Order of two Bloch levels at X in a rectangular lattice with plane group pg

A particle in the infinite continuum has H = −∇² + V, with

V = −C₁ + 0.6 C₂ − 0.8 C₃
C₁ = sin x sin y
C₂ = sin x cos y
C₃ = sin 2x sin y

The coordinates are the phases bᵢ·r of the cell's reciprocal basis, so ∇² = ∂x² + 2∂y², with energies in units of ħ²b₁²/2m. Reciprocal vectors G = (h, j) have integer entries, and |G|² = h² + 2j².

At Bloch vector k = (1/2, 0), sector A is odd under (x, y) → (−x, y + π). Sector B is even under (−x, y + π). Bound their lowest levels, E_A and E_B, and Δ = E_B − E_A.

Bounds are rounded outwards (lower ones down, upper ones up), and each term in a sum's upper bound is rounded up. Percentages and bounds on Δ come from the printed numbers.

Term by term V ≥ −(1×1 + 0.6×1 + 0.8×1) = −2.4, and subdividing the cell proves V ≥ v = −1.65.

Sector A has symmetrized waves of kinetic energy 0.25, 2.25, 2.25, …, of which six are needed.

function | kinetic energy t | mean square
f₁ = sin(x/2) | 0.25 | 1/2
f₂ = cos(x/2) cos y | 2.25 | 1/4
f₃ = cos(x/2) sin y | 2.25 | 1/4
f₄ = cos(3x/2) cos y | 4.25 | 1/4
f₅ = cos(3x/2) sin y | 4.25 | 1/4
f₆ = cos(5x/2) sin y | 8.25 | 1/4

C₁f₁ = (1/2) f₃ − (1/2) f₅
C₂f₁ = (1/2) f₂ − (1/2) f₄
C₃f₁ = (1/2) f₅ − (1/2) f₆
Vf₁ = 0.3 f₂ − 0.5 f₃ − 0.3 f₄ + 0.1 f₅ + 0.4 f₆

So f₁ has energy θ = 0.25, and squared couplings (after normalization) w₂ = 0.3²/2 = 0.045, w₃ = 0.5²/2 = 0.125, w₄ = 0.3²/2 = 0.045, w₅ = 0.1²/2 = 0.005 and w₆ = 0.4²/2 = 0.08. Orthogonal to f₁, H ≥ t + v ≥ 2.25 − 1.65 = 0.6. By the Schur complement, any E below 0.6 with Σ w/(t + v − E) ≤ θ − E is a lower bound. At E = −0.05 the sum is 0.17/0.65 + 0.05/2.65 + 0.08/6.65 ≤ 0.262 + 0.019 + 0.013 = 0.294, and θ − E = 0.3, so E_A ≥ −0.05. Temple's inequality, with variance Σw = 0.3 and the second level at least 0.6, gives 0.25 − 0.3/0.35 ≥ −0.61. V averages 0 in f₃, so f₁ + u f₃ has energy (0.25 − 0.5 u + 1.125 u²)/(1 + 0.5 u²), and u = 0.24 gives E_A ≤ 0.19.

Sector B starts at t = 0.25, 2.25, 2.25, …, of which six are needed.

function | t | mean square
g₁ = cos(x/2) | 0.25 | 1/2
g₂ = sin(x/2) sin y | 2.25 | 1/4
g₃ = sin(x/2) cos y | 2.25 | 1/4
g₄ = sin(3x/2) sin y | 4.25 | 1/4
g₅ = sin(3x/2) cos y | 4.25 | 1/4
g₆ = sin(5x/2) sin y | 8.25 | 1/4

C₁g₁ = (1/2) g₂ + (1/2) g₄
C₂g₁ = (1/2) g₃ + (1/2) g₅
C₃g₁ = (1/2) g₄ + (1/2) g₆
Vg₁ = −0.5 g₂ + 0.3 g₃ − 0.9 g₄ + 0.3 g₅ − 0.4 g₆

Here θ = 0.25, and w₂ = 0.5²/2 = 0.125, w₃ = 0.3²/2 = 0.045, w₄ = 0.9²/2 = 0.405, w₅ = 0.3²/2 = 0.045 and w₆ = 0.4²/2 = 0.08. E must stay below 2.25 − 1.65 = 0.6. At E = −0.16 the sum is 0.17/0.76 + 0.45/2.76 + 0.08/6.76 ≤ 0.224 + 0.164 + 0.012 = 0.400, and θ − E = 0.41, so E_B ≥ −0.16. Temple's inequality, with variance Σw = 0.7, gives 0.25 − 0.7/0.35 ≥ −1.75. V averages 0 in g₄, so g₁ + u g₄ has energy (0.25 − 0.9 u + 2.125 u²)/(1 + 0.5 u²), and u = 0.22 gives E_B ≤ 0.16.

So far −0.35 ≤ Δ ≤ 0.21, which leaves the order open. Now let P project on a sector's n functions of least kinetic energy, listed above or not. Ritz's upper bound ignores the rest. Schur's lower bound keeps the couplings to them, but lowers V to −1.65 among them. Aronszajn's lowers W = V + 1.65 ≥ 0 to WP(PWP)⁻¹PW, and also bounds the second level, which Temple's inequality needs.

sector | n | Ritz (upper) | Schur | Aronszajn | Temple | (upper − best lower)/splitting | time
A | 1 | 0.25 | −0.05 | −0.02 | −0.61 | 320% | 4 ms
A | 4 | 0.160 | 0.123 | 0.125 | 0.050 | 41% | 4 ms
A | 11 | 0.1364 | 0.1345 | 0.1346 | 0.1255 | 2.1% | 4 ms
A | 25 | 0.1348224 | 0.1348182 | 0.1348182 | 0.1347502 | 0.0050% | 5 ms
A | 57 | 0.13481844 | 0.13481843 | 0.13481843 | 0.13481843 | 1.2×10⁻⁵% | 9 ms
B | 1 | 0.25 | −0.16 | −0.09 | −1.76 | 403% | 4 ms
B | 4 | 0.17 | −0.02 | 0.00 | −0.12 | 202% | 4 ms
B | 11 | 0.05139 | 0.05035 | 0.05038 | 0.04501 | 1.2% | 4 ms
B | 25 | 0.0504825 | 0.0504764 | 0.0504765 | 0.0504117 | 0.0071% | 5 ms
B | 57 | 0.05047681 | 0.05047680 | 0.05047680 | 0.05047680 | 1.2×10⁻⁵% | 8 ms

Hence −0.08434164 ≤ Δ ≤ −0.08434162, and B is lower. Among all the levels at this k (uncertified), E_A is band 2 and E_B is band 1.

First-order perturbation theory gives Δ = 0, missing the splitting. Second order gives 0.25 − 0.17/2 − 0.05/4 − 0.08/8 ≈ 0.1425 for A, which is provably too high, by about 9.1% of |Δ|. For B it gives 0.25 − 0.17/2 − 0.45/4 − 0.08/8 ≈ 0.0425, which is provably too low, by about 9.5% of |Δ|.

Against E_B ≈ 0.050477, at n = 11 the Ritz value, 0.051384, is 0.000907 too high and the Schur bound, 0.050357, is 0.000120 too low. The omitted part of the state has mean kinetic energy 14 and mean potential −0.1 (uncertified), where the bound assumes −1.65. Giving every omitted function the least of their kinetic energies, 10.25, makes the Schur bound 0.049907, which multiplies its error by 4.8. Using the floor −2.4 instead makes the Schur bound 0.050287, which multiplies its error by 1.6.